Choosing moments to bound the energy of a seven-site cluster with 12 bonds in the attractive Hubbard model

The seven sites have one orbital each, and the 12 bonds are 1–2–…–7, 1–7, 2–6, 3–5, 3–7, 4–6 and 5–7. The Hamiltonian is H = −t Σ hᵢⱼ + U Σ nᵢ↑nᵢ↓, where hᵢⱼ = Σσ (c†ᵢσ cⱼσ + h.c.) hops along a bond. Here t = 1 and U = −4, so energies are in units of t.

E₀ is the lowest energy of this finite lattice model with nine electrons. Which of 11 families of constraints raise a lower bound on it most cheaply?

Bounds are rounded outwards (lower ones down, upper ones up), and in the table of candidates, shares between 1.5% and 2% are rounded down. Unless stated otherwise, gaps and percentages come from the printed numbers.

The one-electron levels are −3.592, −1.062, −0.191, 0, 0.729, 1.376 and 2.740, so nine free electrons leave an open shell, with one in the orbital at 0.729, at a total of −8.96. With the interaction, the best determinant found gives E₀ ≤ −21.117, and a Lanczos vector of spin 1/2 over 735 determinants gives E₀ ≤ −21.856. Their difference, 0.739, serves as the correlation energy.

A ground state chosen with total Sᶻ = ½ makes the matrix ⟨A†B⟩ positive semidefinite for A, B in any list of operators, and has ⟨A†(Σnᵢ − 9)⟩ = ⟨A†(Sᶻ − ½)⟩ = 0, so the least ⟨H⟩ under these conditions is a lower bound. The first list has 1, cᵢσ, nᵢ, nᵢ↑nᵢ↓, cᵢ↑cᵢ↓, the spins Sᵢ and their adjoints. Averaging over the symmetry (3↔6) leaves 223 unknown moments, and the bound is −24.961, which up to rounding is the free value plus U for four pairs. No state has the optimal moments found. They make site 5 empty, single and double with probabilities p₀ = 0.626, p₁ = 0.002 and p₂ = 0.372, for which Cauchy–Schwarz limits √(⟨h₃₅⟩² + ⟨h₄₅⟩² + ⟨h₅₆⟩² + ⟨h₅₇⟩²) to √(8p₁)(√p₀ + √p₂) = 0.18, yet they have √(0.732² + 0.867² + 0.732² + 1.139²) = 1.77.

At site 2 the equations of motion are
  [c₂↑, H] = −c₁↑ − c₃↑ − c₆↑ − 4n₂↓c₂↑,
  [n₂↓c₂↑, H] = −4n₂↓c₂↑ − (n₂↓c₁↑ − S⁻₂c₁↓ + c†₁↓c₂↑c₂↓) − (n₂↓c₃↑ − S⁻₂c₃↓ + c†₃↓c₂↑c₂↓) − (n₂↓c₆↑ − S⁻₂c₆↓ + c†₆↓c₂↑c₂↓).
They suggest some of these 11 candidates, each taken together with adjoints, spin-rotated images and i ↔ j:
- Hubbard operators: nᵢ↓cᵢ↑ on the 7 sites
- bond hops: c†ᵢσ cⱼσ′ on the 12 bonds
- bond pairs: cᵢσ cⱼσ′ on the 12 bonds
- spin-dressed electrons: Sᶻᵢcⱼ↑ + S⁻ᵢcⱼ↓ on the 12 bonds
- pair-dressed holes: c†ⱼ↓cᵢ↑cᵢ↓ on the 12 bonds
- electron triples: cᵢ↑cᵢ↓cⱼ↑ on the 12 bonds
- distant charge dressings: nᵢcₖ↑ on the 8 pairs i, k two bonds apart
- distant pair dressings: c†ₖ↓cᵢ↑cᵢ↓ on the 8 pairs i, k two bonds apart
- two-site density matrices: ρ ⪰ 0 on the 12 bonds
- three-site density matrices: ρ ⪰ 0 on the 23 connected triples
- stationarity conditions: ⟨[H, A†B]⟩ = 0, true of any eigenstate, for A and B of the form cᵢ↑ or nᵢ↓cᵢ↑

Each round tries every candidate left. The table gives the share of the remaining gap that it closes, and in brackets the moments that it adds. Of those that close at least 2% and a third of the round's largest share, the best per added moment is kept. A row ends when its family is kept, and too large means over 3500 moments. We stop after six rounds. Figures for sets whose bounds aren't printed use unrounded values.

candidate | round 1 | round 2 | round 3 | round 4 | round 5 | round 6
Hubbard operators | 73% (94)
bond hops | 56% (620) | 4% (588) | 13% (572) | 9% (520) | 22% (392) | 14% (392)
bond pairs | 0% (328) | 0% (296) | 0.1% (236) | 0.1% (236) | 33% (186) | 15% (186)
spin-dressed electrons | 33% (495) | 16% (579) | 15% (879) | 17% (1167) | 36% (1288) | 36% (1288)
pair-dressed holes | 0% (408) | 19% (520) | 26% (848) | 26% (966)
electron triples | 0% (422) | 0% (390) | 0.3% (254) | 0.2% (254) | 32% (16)
distant charge dressings | 0% (285) | 16% (337) | 27% (493)
distant pair dressings | 0% (257) | 21% (341)
two-site density matrices | 29% (48) | 11% (0) | 11% (0) | 8% (0) | 11% (0) | 4% (0)
three-site density matrices | 69% (2287) | 50% (2199) | 49% (2111) | 45% (2023) | too large | too large
stationarity conditions | 0% (122) | 4% (91) | 3% (91) | 1% (91) | 1% (91) | 1.6% (91)

round | added | moments | largest block | seconds for the kept set | E₀ ≥ | gap/correlation energy
1 | Hubbard operators | 317 | 17 | 0.1 | −22.688 | 113%
2 | distant pair dressings | 658 | 25 | 0.3 | −22.510 | 88%
3 | distant charge dressings | 1151 | 38 | 1.1 | −22.336 | 65%
4 | pair-dressed holes | 2117 | 54 | 5.3 | −22.211 | 48%
5 | electron triples | 2133 | 54 | 6.0 | −22.098 | 33%
6 | bond pairs | 2319 | 54 | 7.6 | −22.062 | 28%

The distant pair dressings work together with the Hubbard operators: they raise the bound by under 0.001 in round 1, but by 0.178 in round 2. Once the Hubbard operators are in, the gain from three-site density matrices falls from 2.138 to 0.415. Leaving one family out of the final set multiplies its gap by 14 (Hubbard operators), 1.51 (distant pair dressings), 1.47 (distant charge dressings), 2.3 (pair-dressed holes), 1.15 (electron triples) and 1.17 (bond pairs).

Here are some uncertified moments of the optima found, beside the symmetry-averaged trial state's.

moment | round 1 | round 2 | round 6 | trial state
⟨n₁⟩ | 1.470 | 1.471 | 1.452 | 1.442
⟨n₂⟩ | 1.474 | 1.485 | 1.496 | 1.550
⟨n₃⟩ | 1.341 | 1.346 | 1.438 | 1.478
⟨n₄⟩ | 1.255 | 1.268 | 1.171 | 1.143
⟨n₅⟩ | 0.878 | 0.840 | 0.691 | 0.507
⟨n₁↑n₁↓⟩ | 0.636 | 0.629 | 0.602 | 0.566
⟨n₂↑n₂↓⟩ | 0.628 | 0.628 | 0.631 | 0.654
⟨n₃↑n₃↓⟩ | 0.571 | 0.570 | 0.598 | 0.613
⟨n₄↑n₄↓⟩ | 0.517 | 0.523 | 0.451 | 0.388
⟨n₅↑n₅↓⟩ | 0.306 | 0.281 | 0.205 | 0.117
⟨h₁₂⟩ | 0.701 | 0.693 | 0.704 | 0.722
⟨h₁₇⟩ | 0.848 | 0.865 | 0.830 | 0.848
⟨h₂₃⟩ | 0.687 | 0.684 | 0.656 | 0.642
⟨h₃₄⟩ | 0.628 | 0.618 | 0.583 | 0.619
⟨h₃₅⟩ | 0.590 | 0.598 | 0.592 | 0.644

The mean occupations per one-electron orbital, each rounded on its own, are:

level | round 1 | round 2 | round 6 | trial state
−3.592 | 1.987 | 1.976 | 1.949 | 1.944
−1.062 | 1.952 | 1.950 | 1.906 | 1.891
−0.191 | 1.761 | 1.781 | 1.822 | 1.876
0.000 | 1.665 | 1.666 | 1.806 | 1.900
0.729 | 1.100 | 1.104 | 1.034 | 1.029
1.376 | 0.376 | 0.342 | 0.271 | 0.173
2.740 | 0.159 | 0.180 | 0.213 | 0.186

With the multipliers checked in interval arithmetic, the families kept give −22.062 ≤ E₀ ≤ −21.856. For other values of U, here is the bracket with the first list and Hubbard operators, and the share of it that one more family closes. Families that would need 1800 moments or more in the original model are left out.

U | −8 | −2 | 1 | 2 | 4 | 8 | 16
E₀ ≤ | −36.560 | −15.110 | −6.140 | −3.493 | 1.374 | 10.177 | 26.698
E₀ ≥ | −37.949 | −15.432 | −6.232 | −3.796 | 0.647 | 9.045 | 25.369
bond hops | 2% | 10% | 10% | 8% | 4% | 2% | 1%
bond pairs | 0% | 0% | 0% | 0% | 0% | 0% | 0%
spin-dressed electrons | 9% | 30% | 60% | 62% | 61% | 55% | 51%
pair-dressed holes | 16% | 26% | 22% | 13% | 7% | 4% | 2%
electron triples | 0% | 0% | 0% | 0% | 0% | 0% | 0%
distant charge dressings | 16% | 24% | 27% | 20% | 12% | 8% | 5%
distant pair dressings | 18% | 29% | 20% | 13% | 7% | 4% | 2%
two-site density matrices | 12% | 15% | 9% | 8% | 9% | 9% | 9%
stationarity conditions | 4% | 4% | 4% | 4% | 3% | 2% | 2%